Zero-point energy of RbOH with the exact kinetic energy

In RbOH, let ρ₁ and ρ₂ be the vectors from the central O to Rb and H, in units of 2.372 and 0.956 Å, and θ the angle between them. Put uᵢ = 1/|ρᵢ|, zᵢ = 1 − uᵢ and d = cos θ + 1. With the commonest isotopes and the centre of mass removed, in cm⁻¹,

H = −0.03529∇₁² − 18.3∇₂² − (0.4328∇₁ + 1.074∇₂)² + V₁ + V₂ + (0.03529u₁² + 18.3u₂²)(152d − 25d²) + W,
V₁ = 184000z₁² − 622000z₁³ + 4×10⁸ z₁⁶,
V₂ = 194000z₂² − 37000z₂³ + 20000z₂⁶,
W = 1500z₁z₂.

The potential was fitted to B3LYP/def2-TZVPP gradients near equilibrium, except for the sixth powers, which were added to keep each Vᵢ above most of its quadratic term. The rounded numbers define H. Bound the lowest of its levels E₀ ≤ E₁ ≤ … with zero angular momentum. All claims are about this model, not about experiment.

Bounds, including any figure marked "at least", are rounded outwards (lower ones down, upper ones up), and the coefficients of inequalities in the safe direction. Gaps and percentages come from the printed bounds.

Three steps lead to a solvable operator below H. The term with the sum of gradients is the central O atom's kinetic energy, which is nonnegative and is dropped. By Sturm's theorem V₁ ≥ 149000z₁² and V₂ ≥ 172000z₂². And completing squares, 1500z₁z₂ ≥ −3450z₁² − 164z₂².

At zero angular momentum ψ depends only on the lengths ρᵢ and on c = cos θ, and on ρ₁ρ₂ψ each −∇ᵢ² acts as −∂²/∂ρᵢ² + uᵢ²L², with L² = −∂_c(1 − c²)∂_c. What is left therefore separates, since both bonds see the same angular operator L² + 152d − 25d². Its lowest levels λ are at least 16.76 and 49.58, as found in Legendre polynomials with the potential among high degrees replaced by its minimum.

Each bond is then a Kratzer problem k(−∂²/∂ρ² + λu²) + Dz², with levels D(1 − g/n²) for g = D/k and n = v + ½ + √(g + λ + ¼), v = 0, 1, …. For O–Rb, k = 0.03529 and D = 149000 − 3450 = 145550, so g ≈ 4124400 and the lowest has n − √g ≈ 0.504188 and an energy of at least 72.24. For O–H, k = 18.3 and D = 172000 − 164 = 171836, so g ≈ 9389.95 and the lowest has n − √g ≈ 0.587730 and an energy of at least 2065.63. Adding the two bonds' energies at the same λ, for quanta (v₁, v₂, angular), gives E₀ ≥ 2137.87 from (0, 0, 0), E₁ ≥ 2280.99 from (1, 0, 0), E₂ ≥ 2423.91 from (2, 0, 0) and E₃ ≥ 2566.61 from (3, 0, 0) (100 ms).

That bound on E₀ is 308 under the best upper bound below, or 13% of E₀. In the best trial state below (uncertified), the central atom's kinetic energy accounts for 151 of it, the lowered stretching curves for 124 and the cross terms for 3; the other 30 is gained by relaxing the state.

Temple's inequality needs a bound on E₁ above E₀ ≈ 2446.2, and 2280.99 is below it. Call the separable operator H₀. The levels of H₀ + t(H − H₀) rise with t, so a lower bound at one t holds at all larger t, and for H. If at some t a level's Ritz value is under the known bound on the next, Lehmann's method bounds that level and all lower ones from below. Starting from the separable state (4, 0, 0), with 520 functions (26 s):

t | known | Ritz value of the level beneath, at this t | new bounds
0.08 | E₄ ≥ 2709.11 | 2683.9 | E₃ ≥ 2683.9
0.24 | E₃ ≥ 2683.9 | 2663.4 | E₂ ≥ 2663.4
0.62 | E₂ ≥ 2663.4 | 2650.1 | E₁ ≥ 2650.1

Now take ρ₁^911.5 exp(−909ρ₁) ρ₂^100.3 exp(−100ρ₂) (1 − cos θ)^16 times a polynomial in ρ₁, ρ₂ and cos θ. All integrals are rational multiples of its norm (3.0 s). The Ritz energy ε is an upper bound, and with E₁ ≥ 2650.1 and the variance σ², Temple's lower bound is ε − σ²/(2650.1 − ε), provided that the denominator is positive.

degree | functions | ε | σ² | Temple's bound | gap/E₀
0 | 1 | 2452 | 20430 | 2348 | 4.3%
2 | 10 | 2446.7 | 1456 | 2439.4 | 0.30%
4 | 35 | 2446.26 | 48.40 | 2446.01 | 0.010%
6 | 84 | 2446.2438 | 1.306 | 2446.2373 | 0.00027%
8 | 165 | 2446.24352 | 0.05851 | 2446.24322 | 1.2×10⁻⁵%
10 | 286 | 2446.24351 | 0.01618 | 2446.24342 | 3.7×10⁻⁶%

So 2446.24342 ≤ E₀ ≤ 2446.24351 for RbOH. The harmonic frequencies of this H are 3886.0, 394.5, 338.9 and 338.9, and half their sum, 2479.15, is too high by at least 32. The best state has ⟨z₁⟩ = 0.00375, ⟨z₂⟩ = 0.0130 and ⟨d⟩ = 0.062, uncertified.

Gaps and ratios use the printed bounds unless stated. Intermediate decimals and uncertified values are each rounded from full precision, but the half sum and the gain from relaxing use the printed ones. The final lower bound is the row of degree 10.